Low levels of a three-quarter-power potential for strangeonium, bounded by tangent power laws

In the continuum in three dimensions, H = −2∇² + V(r), in GeV and GeV⁻¹, for two quarks of mass 0.5, with V(r) = −0.6/r^(3/4) + 0.3r^(3/4). A level (n,ℓ) has n radial nodes and angular momentum ℓ. Bound (0,0), (0,1), (1,0), (0,3), (2,0), (1,2), (2,1), (1,3) and (3,0), with errors relative to each level's kinetic energy.

Bounds are rounded outwards (lower ones down, upper ones up). Errors and gaps come from the printed numbers.

Here V′ = 0.225(2 + r^(3/2))/r^(7/4) is positive, and V″ = −0.05625(14 + r^(3/2))/r^(11/4). If V is a convex function of h(r), each tangent c + a h lies below V and bounds every level from below, by min–max. Concavity gives upper bounds. Any contact radius t is valid. The tables round the best t, and give the tangent's a and c, the level in the potential a h, and the bound that results. Errors are measured from the middle of the node count's intervals, in the last table.

For h = −1/r, rV″ + 2V′ = 0.05625(2 + 7r^(3/2))/r^(7/4) is positive, so V is convex in h. Then a = 0.45t^(1/4) + 0.225t^(7/4) and c = 0.525t^(3/4) − 0.15/t^(3/4). The Coulomb levels give E ≥ c − 0.125a²/N², with N = n + ℓ + 1. This is best where t³V′ = 0.225t^(5/4) (2 + t^(3/2)) equals 4N².
level | N | t | a | c | level of a h | lower | error
(0,0) | 1 | 2.4 | 1.60134 | 0.93453 | −0.32054 | 0.613 | 43%
(0,1) | 2 | 4.4 | 3.6594 | 1.5456 | −0.4185 | 1.127 | 26%
(1,0) | 2 | 4.4 | 3.6594 | 1.5456 | −0.4185 | 1.127 | 68%
(0,3) | 4 | 7.5 | 8.393 | 2.3462 | −0.5503 | 1.795 | 15%
(2,0) | 3 | 6 | 5.880 | 1.9735 | −0.4802 | 1.493 | 77%
(1,2) | 4 | 7.5 | 8.393 | 2.3462 | −0.5503 | 1.795 | 41%
(2,1) | 4 | 7.5 | 8.393 | 2.3462 | −0.5503 | 1.795 | 63%
(1,3) | 5 | 8.9 | 11.096 | 2.6761 | −0.6156 | 2.060 | 34%
(3,0) | 4 | 7.5 | 8.393 | 2.3462 | −0.5503 | 1.795 | 82%

For h = r², rV″ − V′ = −0.05625(22 + 5r^(3/2))/r^(7/4) is negative, so V is concave in h. Then a = 0.1125(2 + t^(3/2))/t^(11/4) and c = 0.1875t^(3/4) − 0.825/t^(3/4). The oscillator gives E ≤ c + M√(2a), with M = 4n + 2ℓ + 3. This is best where t³V′ = 0.225t^(5/4) (2 + t^(3/2)) equals M².
level | M | t | a | c | level of a h | upper | error
(0,0) | 3 | 3.5 | 0.03068 | 0.1574 | 0.7431 | 0.901 | 34%
(0,1) | 5 | 5.2 | 0.016743 | 0.4061 | 0.9150 | 1.322 | 17%
(1,0) | 7 | 6.8 | 0.011401 | 0.5936 | 1.0570 | 1.651 | 34%
(0,3) | 9 | 8.3 | 0.0086535 | 0.7482 | 1.1840 | 1.933 | 8.7%
(2,0) | 11 | 9.6 | 0.0071052 | 0.8713 | 1.3113 | 2.183 | 33%
(1,2) | 11 | 9.6 | 0.0071052 | 0.8713 | 1.3113 | 2.183 | 20%
(2,1) | 13 | 10.9 | 0.0059960 | 0.9873 | 1.4236 | 2.411 | 28%
(1,3) | 13 | 10.9 | 0.0059960 | 0.9873 | 1.4236 | 2.411 | 17%
(3,0) | 15 | 12.1 | 0.0052219 | 1.0893 | 1.5329 | 2.623 | 32%

For h = r, V″ = −0.05625(14 + r^(3/2))/r^(11/4) is negative, so V is concave in h. Then a = 0.225(2 + t^(3/2))/t^(7/4) and c = 0.075t^(3/4) − 1.05/t^(3/4). By scaling, E ≤ c + 2ε(0.5a)^(2/3), where ε is a node-count bound for −∇² + r.
level | ε | t | a | c | level of a h | upper | error
(0,0) | 2.3382 | 3.2 | 0.227003 | −0.2594 | 1.0963 | 0.837 | 17%
(0,1) | 3.3613 | 5 | 0.17738 | −0.0632 | 1.3370 | 1.274 | 6.6%
(1,0) | 4.088 | 6.3 | 0.15998 | 0.0342 | 1.5179 | 1.553 | 15%
(0,3) | 5.051 | 8.1 | 0.14494 | 0.1414 | 1.7560 | 1.898 | 2.7%
(2,0) | 5.5206 | 8.9 | 0.14008 | 0.1827 | 1.8761 | 2.059 | 13%
(1,2) | 5.6298 | 9.1 | 0.138984 | 0.1925 | 1.9032 | 2.096 | 6.6%
(2,1) | 6.2077 | 10.2 | 0.13363 | 0.2441 | 2.0443 | 2.289 | 9.5%
(1,3) | 6.3322 | 10.4 | 0.132764 | 0.2530 | 2.0763 | 2.330 | 5.2%
(3,0) | 6.7868 | 11.3 | 0.12918 | 0.2919 | 2.1851 | 2.477 | 12%

A validated node count gives the true levels. They are shown with the gap between the best bounds above, the uncertified kinetic energy and mean radius, and the local power 1 + rV″/V′ there:
level | E between | envelope gap | ⟨T⟩ | ⟨r⟩ | power
(0,0) | 0.7745 and 0.7746 | 60% | 0.376 | 3.19 | 0.36
(0,1) | 1.2446 and 1.2447 | 33% | 0.447 | 5.03 | 0.52
(1,0) | 1.4754 and 1.4755 | 83% | 0.512 | 6.29 | 0.58
(0,3) | 1.8821 and 1.8822 | 18% | 0.585 | 8.08 | 0.63
(2,0) | 1.9770 and 1.9771 | 90% | 0.627 | 8.91 | 0.65
(1,2) | 2.0541 and 2.0542 | 48% | 0.632 | 9.15 | 0.65
(2,1) | 2.2242 and 2.2243 | 73% | 0.679 | 10.2 | 0.66
(1,3) | 2.2941 and 2.2942 | 39% | 0.689 | 10.5 | 0.67
(3,0) | 2.3912 and 2.3913 | 94% | 0.727 | 11.3 | 0.67

Of the eight steps between these levels in order of energy, the envelopes prove (0,0) < (0,1) and (1,0) < (0,3). Convexity in −1/r itself (Baumgartner–Grosse–Martin) puts (1,0) above (0,1), (1,2) above (0,3), (2,1) above (1,2) and (3,0) above (2,1), in fact by 0.23, 0.17, 0.17 and 0.17. Concavity in r² puts (2,0) below (1,2) and (2,1) below (1,3), in fact by 0.077 and 0.070.